# A lower bound from local energies: 9 electrons in 6 orbitals of the radical cation of disulfur monoxide

OS₂⁺, the radical cation of disulfur monoxide (SMILES O=S=S, with its heavy atoms numbered from the left). It lies in the xy plane. Bond lengths in Å: O–S2 1.41; S2–S3 2.00. We keep 9 electrons in 6 atom-centred combinations of ROHF/cc-pVDZ orbitals of the doublet, and freeze the other 30. They are 1 = s(S3), 2 = sp(S2), 3 = pz(O), 4 = pz(S2), 5 = pz(S3), 6 = p(S3). Only the Coulomb integrals (pp|qq) and the larger exchange integrals (pq|pq) are kept, and the mean field of the others is included in h. Off-diagonal elements of h that are smaller than 30 millihartree are dropped.

H = Σ h_pq E_pq + ½ Σ (pq|rs) (E_pq E_rs − δ_qr E_ps), where E_pq = a†_p↑ a_q↑ + a†_p↓ a_q↓. It is defined by these rounded integrals, in units of 10 millihartree, with h_pq = h_qp and (pq|rs) = (qp|rs) = (rs|pq). Any others are zero.
h11 = −366, h22 = −349, h33 = −293, h44 = −321, h55 = −326, h66 = −328, h26 = −4, h34 = −13, h45 = −8
(11|11) = 56, (11|22) = 21, (11|33) = 17, (11|44) = 22, (11|55) = 47, (11|66) = 48, (22|22) = 62, (22|33) = 29, (22|44) = 48, (22|55) = 23, (22|66) = 23, (33|33) = 79, (33|44) = 33, (33|55) = 19, (33|66) = 20, (44|44) = 51, (44|55) = 25, (44|66) = 24, (55|55) = 48, (55|66) = 43, (66|66) = 48
(15|15) = 10, (16|16) = 10, (24|24) = 9, (56|56) = 3

Proved bounds are rounded outwards, and the gaps between them come from the printed numbers. Means, estimates and other approximate numbers below are rounded one at a time, so a list of them can miss its exact total in the last digit, and one that shows as zero may just be small. The bounds and gains that are used to compare choices come from unrounded coefficients, so a proof with rounded ones can differ from them. Choices that are combined are tuned again together, so their gains do not simply add.

The aim is to bound the lowest energy E with five up and four down electrons from below, using only a guess at the sizes of the ground state's amplitudes.

## A trial state

For an upper bound use a Gutzwiller state ψ. Start from the determinant with these molecular orbitals, given as unnormalized combinations of orbitals 1 to 6:
two electrons in each of (1, 0, 0, 0, 0, 0), (0, 10, 0, 0, 0, 1), (0, 0, 5, 2, 0, 0) and (0, 0, −2, 3, 20, 0)
one up electron in (0, −1, 0, 0, 0, 10)
Expand it in occupations of the original orbitals, and multiply each term by g_p for every doubly occupied p, with g = (1, 1, 0.35, 1, 0.4, 1).
Let z1 be the number of electrons in orbital 1 minus one, m1 its up electrons minus its down electrons, and so on. Summing exactly over the determinants of ψ gives, after rounding,
⟨z⟩ ≈ (1.00, 0.99, 0.26, −0.04, 0.78, 0.01)
⟨z²⟩ ≈ (1.00, 0.99, 0.34, 0.37, 0.79, 0.01)
The off-diagonal elements of h contribute −28.806 to its energy and the rest of H −1902.717, both rounded up, so E ≤ −1931.52.

## One square for each pair of determinants

Choose any positive number u_I for each determinant I. If H connects I and J by the element t, take the vector v = u_J |I⟩ ± u_I |J⟩, with the sign of t. The nonnegative operator |t| v v†/(u_I u_J) has that same element, and has |t| u_J/u_I and |t| u_I/u_J on its diagonal. Subtracting one of these for every such pair leaves a diagonal operator, with the values
e_I = H_II − Σ_J |H_IJ| u_J/u_I, summed over J ≠ I.
So E is at least the lowest of these local energies, which is Barta's inequality. The off-diagonal elements of H are the h_pq, for an electron that moves between p and q, and the exchange integrals (pq|pq), for two opposite spins that change places or a pair that moves. Measure the local energies from −1911, the lowest H_II, and write a determinant by what each orbital holds.

Taking every u = 1 gives Gershgorin's bound.

The lowest local energies are those of these determinants, and of any with the same sum:
|22↑↓↑2⟩: 0 − 2·13 − 2·8 = −42
|22↑↓2↑⟩: 0 − 2·13 − 8 − 4 = −38
|22202↑⟩: 19 − 2·13 − 2·8 − 9 − 4 = −36
So E ≥ −1911 − 42 = −1953. The mean local energy, weighted by u², is about 28.70.
That mean is the energy of u itself when the signs are ignored, so no choice of u can give a bound above it.

## Improving the guess

Raising u for a determinant raises its own local energy and lowers its neighbours'. So u should grow where the local energy is lowest. Take u to be a product of factors g^f, like a Jastrow factor, where each f is a simple function of the occupations. These are the families to try:
- each orbital's charge: z1, z2, z3, z4, z5, z6
- Gutzwiller factors: z1², z2², z3², z4², z5², z6²
- each orbital's spin: m1, m2, m3, m4, m5, m6
- spins across the strong hops: m2 m6, m3 m4, m4 m5
- charges across the strong hops: z2 z6, z3 z4, z4 z5
- both ends of a strong hop charged: z2² z6², z3² z4², z4² z5²
- other pairs of charges: z1 z5, z1 z6, z2 z3, z2 z4, z4 z6, z5 z6
- other coupled spins: m1 m5, m1 m6, m2 m4, m5 m6
A family is promising if it accounts for much of the variation in the local energy. So each round shows the share of its variance, weighted by u², that a least-squares fit gains from the family. But the bound depends only on the lowest local energies, so a family helps only if it tells those determinants from their neighbours. The last column is the lowest local energy with that family added, when all the g are tuned to make it highest (computed, not proved). We take the best by that column, for up to four rounds. After each choice we tune the g with a preference for values near 1, round them, and then adjust them in steps of 0.01 to raise the bound. That preference, as well as the rounding, can leave the bound below the value in the table.

## Round 1

| family | share of the variance | lowest local energy |
| --- | --- | --- |
| each orbital's charge | 73% | −42.0 |
| Gutzwiller factors | 46% | −37.4 |
| each orbital's spin | 3% | −37.8 |
| spins across the strong hops | 7% | −37.8 |
| charges across the strong hops | 36% | −39.6 |
| both ends of a strong hop charged | 27% | −39.3 |
| other pairs of charges | 25% | −42.0 |
| other coupled spins | 1% | −42.0 |

Take Gutzwiller factors. Tuning, rounding and adjusting the g gives
u = 2.31^(z2²) · 0.96^(z3²) · 0.93^(z4²) · 0.97^(z5²) · 0.43^(z6²)

The lowest local energies are those of these determinants, and of any with the same sum, where the ratios are shown rounded:
|22↑↓↑2⟩: 0 − 26·0.893 − 16·0.902 ≈ −37.65
|22↑202⟩: 11 − 16·1.109 − 13·1.032 − 13·1.000 ≈ −33.16
|22202↑⟩: 19 − 26·1.1201 − 16·1.1085 − 9·1.0000 − 4·0.1861 ≈ −37.60
So E ≥ −1911 − 37.65 = −1948.65. The mean local energy, weighted by u², is about 20.32.

## Round 2

| family | share of the variance | lowest local energy |
| --- | --- | --- |
| each orbital's charge | 39% | −28.6 |
| each orbital's spin | 1% | −33.6 |
| spins across the strong hops | 1% | −31.2 |
| charges across the strong hops | 34% | −26.8 |
| both ends of a strong hop charged | 1% | −30.5 |
| other pairs of charges | 9% | −26.4 |
| other coupled spins | 0% | −37.4 |

Take other pairs of charges. Tuning, rounding and adjusting the g gives
u = 1.8^(z2²) · 0.61^(z3²) · 1.01^(z4²) · 0.63^(z5²) · 0.53^(z6²) · 1.55^(z1 z5) · 1.38^(z1 z6) · 1.47^(z2 z3) · 0.91^(z2 z4) · 1.33^(z4 z6) · 0.72^(z5 z6)

The lowest local energies are those of these determinants, and of any with the same sum, where the ratios are shown rounded:
|22↑↓2↑⟩: 0 − 13·0.9952 − 8·0.9412 − 13·0.3814 − 4·0.2926 ≈ −26.60
|22↑202⟩: 11 − 16·1.4491 − 13·0.7336 − 10·0.2722 − 3·0.7132 ≈ −26.58
|22202↑⟩: 19 − 26·1.0048 − 16·0.9227 − 9·0.4628 − 4·0.1362 ≈ −26.60
So E ≥ −1911 − 26.6 = −1937.6. The mean local energy, weighted by u², is about 11.29.

## Round 3

| family | share of the variance | lowest local energy |
| --- | --- | --- |
| each orbital's charge | 35% | −23.7 |
| each orbital's spin | 1% | −25.2 |
| spins across the strong hops | 1% | −23.1 |
| charges across the strong hops | 33% | −23.9 |
| both ends of a strong hop charged | 4% | −23.8 |
| other coupled spins | 0% | −26.4 |

Take spins across the strong hops. Tuning, rounding and adjusting the g gives
u = 1.87^(z2²) · 0.67^(z3²) · 1.39^(z4²) · 0.87^(z5²) · 0.53^(z6²) · 1.55^(z1 z5) · 1.13^(z1 z6) · 1.39^(z2 z3) · 0.9^(z2 z4) · 1.17^(z4 z6) · 0.68^(z5 z6) · 0.66^(m3 m4) · 0.79^(m4 m5)

The lowest local energies are those of these determinants, and of any with the same sum, where the ratios are shown rounded:
|22↑↓2↑⟩: 0 − 13·0.949 − 13·0.398 − 8·0.612 − 4·0.218 ≈ −23.28
|22202↑⟩: 19 − 26·1.053 − 16·0.608 − 9·0.518 − 4·0.121 ≈ −23.25
|2220↑2⟩: 21 − 13·1.56 − 13·0.97 − 9·0.71 − 8·0.63 ≈ −23.32
So E ≥ −1911 − 23.32 = −1934.32. The mean local energy, weighted by u², is about 10.73.

## Round 4

| family | share of the variance | lowest local energy |
| --- | --- | --- |
| each orbital's charge | 39% | −21.2 |
| each orbital's spin | 1% | −22.8 |
| charges across the strong hops | 36% | −21.2 |
| both ends of a strong hop charged | 3% | −22.8 |
| other coupled spins | 0% | −23.1 |

Take each orbital's charge. Tuning, rounding and adjusting the g gives
u = 1.81^(z2²) · 0.59^(z3²) · 1.33^(z4²) · 0.76^(z5²) · 0.55^(z6²) · 1.07^(z1 z5) · 1.05^(z1 z6) · 0.98^(z2 z3) · 1.01^(z2 z4) · 1.14^(z4 z6) · 0.48^(z5 z6) · 0.75^(m3 m4) · 0.77^(m4 m5) · 1.02^(z1) · 1.94^(z2) · 0.82^(z3) · 0.54^(z4) · 1.11^(z5) · 1.03^(z6)

The lowest local energies are those of these determinants, and of any with the same sum, where the ratios are shown rounded:
|22↑↓2↑⟩: 0 − 13·0.8671 − 13·0.3994 − 8·0.6027 − 4·0.0813 ≈ −21.61
|22↑↓↑2⟩: 0 − 13·0.5857 − 8·0.6366 − 13·0.3506 − 8·0.5352 ≈ −21.55
|222↑02⟩: 20 − 13·1.744 − 8·1.605 − 3·1.206 − 10·0.247 ≈ −21.60
So E ≥ −1911 − 21.62 = −1932.62. The mean local energy, weighted by u², is about −4.64.

## Where the slack is

The bound is about 1.10 below the upper bound. In ψ the squares account for 0.79 of that, and local energies above the lowest for 0.30. Rounding accounts for the remaining 0.01. A perfect u would give about −1931.89 (computed, not proved), which is the lowest energy if every off-diagonal element of H is made negative. That is E itself, to these digits, so the fermions' signs cost nothing here.

## Result

So −1932.62 ≤ E ≤ −1931.52 is proved for this Hamiltonian. The window is 1.10 wide (about 11 millihartree). Diagonalizing in floating point gives E ≈ −1931.89, which isn't part of the proof.

# The same method for 8 electrons in 6 orbitals of the molecule CC(N)=S with its C2–S bond stretched to 1.90 Å

The molecule C₂H₅NS (SMILES CC(N)=S, with its heavy atoms numbered from the left), with its C2–S bond stretched from 1.64 to 1.90 Å. Its heavy atoms lie in the xy plane. Bond lengths in Å: C2–N 1.34. We keep 8 electrons in 6 atom-centred combinations of RHF/6-31G orbitals, and freeze the other 32. They are 1 = sp(C2→S), 2 = sp(S→C2), 3 = pz(C2), 4 = pz(N), 5 = pz(S), 6 = p(S). Only the Coulomb integrals (pp|qq) and the larger exchange integrals (pq|pq) are kept, and the mean field of the others is included in h. Off-diagonal elements of h that are smaller than 30 millihartree are dropped.

H = Σ h_pq E_pq + ½ Σ (pq|rs) (E_pq E_rs − δ_qr E_ps), where E_pq = a†_p↑ a_q↑ + a†_p↓ a_q↓. It is defined by these rounded integrals, in units of 10 millihartree, with h_pq = h_qp and (pq|rs) = (qp|rs) = (rs|pq). Any others are zero.
h11 = −305, h22 = −283, h33 = −262, h44 = −237, h55 = −257, h66 = −259, h12 = −29, h34 = −14, h35 = −8
(11|11) = 78, (11|22) = 38, (11|33) = 60, (11|44) = 31, (11|55) = 30, (11|66) = 30, (22|22) = 54, (22|33) = 30, (22|44) = 20, (22|55) = 44, (22|66) = 44, (33|33) = 62, (33|44) = 33, (33|55) = 25, (33|66) = 25, (44|44) = 69, (44|55) = 18, (44|66) = 18, (55|55) = 46, (55|66) = 41, (66|66) = 45
(13|13) = 7, (25|25) = 3, (26|26) = 3, (56|56) = 3

The aim is to bound the lowest energy E with four up and four down electrons from below, using only a guess at the sizes of the ground state's amplitudes.

## A trial state

For an upper bound use a Gutzwiller state ψ. Start from the determinant with these molecular orbitals, given as unnormalized combinations of orbitals 1 to 6:
two electrons in each of (4, 3, 0, 0, 0, 0), (0, 0, 7, 20, −1, 0), (0, 0, 5, −1, 20, 0) and (0, 0, 0, 0, 0, 1)
Expand it in occupations of the original orbitals, and multiply each term by g_p for every doubly occupied p, with g = (0.8, 0.8, 0.75, 0.6, 0.5, 1).
Summing exactly over the determinants of ψ gives, after rounding,
⟨z⟩ ≈ (0.22, −0.22, −0.34, 0.63, 0.71, 1.00)
⟨z²⟩ ≈ (0.43, 0.43, 0.47, 0.65, 0.72, 1.00)
The off-diagonal elements of h contribute −83.883 to its energy and the rest of H −1194.899, both rounded up, so E ≤ −1278.78.

## One square for each pair of determinants

The off-diagonal elements of H are the h_pq, for an electron that moves between p and q, and the exchange integrals (pq|pq), for two opposite spins that change places or a pair that moves. Measure the local energies from −1218, the lowest H_II, and write a determinant by what each orbital holds.

Taking every u = 1 gives Gershgorin's bound.

The lowest local energies are those of these determinants, and of any with the same sum:
|↑↓↑2↓2⟩: 0 − 2·29 − 2·8 − 14 = −88
|200222⟩: 6 − 2·29 − 2·14 − 2·8 − 7 − 2·3 = −109
|↑↓↓2↑2⟩: 10 − 2·29 − 2·8 − 14 − 7 − 3 = −88
So E ≥ −1218 − 109 = −1327. The mean local energy, weighted by u², is about −11.26.

## Improving the guess

Take u to be a product of factors g^f, like a Jastrow factor, where each f is a simple function of the occupations. These are the families to try:
- each orbital's charge: z1, z2, z3, z4, z5, z6
- Gutzwiller factors: z1², z2², z3², z4², z5², z6²
- spins across the strong hops: m1 m2, m3 m4
- charges across the strong hops: z1 z2, z3 z4
- both ends of a strong hop charged: z1² z2², z3² z4²
- other pairs of charges: z1 z3, z1 z4, z1 z5, z2 z5, z2 z6, z5 z6
- other coupled spins: m1 m3, m2 m5, m2 m6, m3 m5, m5 m6
The last column is the lowest local energy with that family added, when all the g are tuned to make it highest (computed, not proved).

## Round 1

| family | share of the variance | lowest local energy |
| --- | --- | --- |
| each orbital's charge | 50% | −82.4 |
| Gutzwiller factors | 24% | −91.1 |
| spins across the strong hops | 16% | −98.2 |
| charges across the strong hops | 18% | −91.3 |
| both ends of a strong hop charged | 12% | −95.1 |
| other pairs of charges | 25% | −88.0 |
| other coupled spins | 3% | −104.5 |

Take each orbital's charge. Tuning, rounding and adjusting the g gives
u = 0.97^(z1) · 0.9^(z2) · 0.68^(z3) · 1.26^(z4) · 0.93^(z5) · 1.45^(z6)

The lowest local energies are those of these determinants, and of any with the same sum, where the ratios are shown rounded:
|↑↓↑2↓2⟩: 0 − 29·1.0778 − 29·0.9278 − 8·1.3676 − 14·0.5397 − 8·0.7312 ≈ −82.51
|↑↓↓2↑2⟩: 10 − 29·1.0778 − 29·0.9278 − 8·1.3676 − 10·1.0000 − 14·0.5397 − 8·0.7312 ≈ −82.51
|↑↓↑↓22⟩: 15 − 29·1.0778 − 29·0.9278 − 14·1.8529 − 14·0.5397 − 8·0.7312 ≈ −82.51
So E ≥ −1218 − 82.51 = −1300.51. The mean local energy, weighted by u², is about −27.70.

## Round 2

| family | share of the variance | lowest local energy |
| --- | --- | --- |
| Gutzwiller factors | 18% | −78.3 |
| spins across the strong hops | 23% | −79.4 |
| charges across the strong hops | 12% | −79.8 |
| both ends of a strong hop charged | 6% | −79.1 |
| other pairs of charges | 27% | −82.2 |
| other coupled spins | 5% | −79.3 |

Take Gutzwiller factors. Tuning, rounding and adjusting the g gives
u = 0.76^(z1) · 0.64^(z2) · 0.63^(z3) · 1.75^(z4) · 0.96^(z5) · 1.94^(z6) · 0.97^(z1²) · 0.97^(z2²) · 1.04^(z3²) · 0.69^(z4²) · 0.85^(z5²)

The lowest local energies are those of these determinants, and of any with the same sum, where the ratios are shown rounded:
|↑↓↑2↓2⟩: 0 − 29·1.12 − 29·0.79 − 8·1.35 − 14·0.54 − 8·0.58 ≈ −78.39
|↑↓↓2↑2⟩: 10 − 29·1.12 − 29·0.79 − 8·1.35 − 10·1.00 − 14·0.54 − 8·0.58 ≈ −78.39
|022202⟩: 40 − 58·1.2621 − 16·1.7238 − 7·1.4553 − 3·2.2500 − 3·0.2449 ≈ −78.45
So E ≥ −1218 − 78.46 = −1296.46. The mean local energy, weighted by u², is about −34.27.

## Round 3

| family | share of the variance | lowest local energy |
| --- | --- | --- |
| spins across the strong hops | 30% | −78.3 |
| charges across the strong hops | 27% | −75.0 |
| both ends of a strong hop charged | 7% | −78.3 |
| other pairs of charges | 43% | −65.5 |
| other coupled spins | 11% | −77.2 |

Take other pairs of charges. Tuning, rounding and adjusting the g gives
u = 0.55^(z1) · 1.28^(z2) · 0.59^(z3) · 1.36^(z4) · 0.98^(z5) · 1.78^(z6) · 1.06^(z1²) · 0.77^(z2²) · 0.85^(z3²) · 0.84^(z4²) · 0.71^(z5²) · 1.24^(z1 z3) · 1.46^(z1 z4) · 1.42^(z1 z5) · 0.79^(z2 z5) · 0.59^(z2 z6) · 1.28^(z5 z6)

The lowest local energies are those of these determinants, and of any with the same sum, where the ratios are shown rounded:
|200222⟩: 6 − 58·0.7949 − 28·0.5160 − 16·0.5376 − 7·0.2677 − 3·0.1970 − 3·0.1798 ≈ −66.16
|022↑↓2⟩: 41 − 58·1.1064 − 14·1.9347 − 8·1.2251 − 7·0.8690 ≈ −66.14
|022220⟩: 45 − 58·1.01 − 7·3.74 − 3·5.08 − 3·3.71 ≈ −66.13
So E ≥ −1218 − 66.16 = −1284.16. The mean local energy, weighted by u², is about −38.23.

## Round 4

| family | share of the variance | lowest local energy |
| --- | --- | --- |
| spins across the strong hops | 35% | −65.5 |
| charges across the strong hops | 6% | −65.2 |
| both ends of a strong hop charged | 2% | −65.5 |
| other coupled spins | 13% | −64.8 |

Take other coupled spins. Tuning, rounding and adjusting the g gives
u = 0.64^(z1) · 1.22^(z2) · 0.58^(z3) · 1.3^(z4) · 0.96^(z5) · 1.78^(z6) · 1.02^(z1²) · 0.8^(z2²) · 1.14^(z3²) · 0.62^(z4²) · 0.9^(z5²) · 1.1^(z1 z3) · 1.3^(z1 z4) · 1.41^(z1 z5) · 0.88^(z2 z5) · 0.64^(z2 z6) · 1.37^(z5 z6) · 1.05^(m2 m5) · 0.62^(m3 m5) · 1.02^(m5 m6)

The lowest local energies are those of these determinants, and of any with the same sum, where the ratios are shown rounded:
|↑↓↑2↓2⟩: 0 − 29·0.8281 − 29·0.7293 − 8·1.3738 − 14·0.5086 − 8·0.2672 ≈ −65.41
|↑↓↓↑22⟩: 22 − 29·1.072 − 14·1.584 − 29·0.621 − 7·1.000 − 8·0.587 − 14·0.315 ≈ −65.38
|020222⟩: 82 − 58·1.9021 − 28·0.7460 − 16·1.0098 ≈ −65.37
So E ≥ −1218 − 65.42 = −1283.42. The mean local energy, weighted by u², is about −36.96.

## Where the slack is

The bound is about 4.64 below the upper bound. In ψ the squares account for 3.03 of that, and local energies above the lowest for 1.61. A perfect u would give about −1280.54 (computed, not proved), which is the lowest energy if every off-diagonal element of H is made negative. The rest of the way to E is the price of ignoring the signs, which can't all be favourable around every loop of moves.

## Result

So −1283.42 ≤ E ≤ −1278.78 is proved for this Hamiltonian. The window is 4.64 wide (about 46 millihartree). Diagonalizing in floating point gives E ≈ −1280.52, which isn't part of the proof.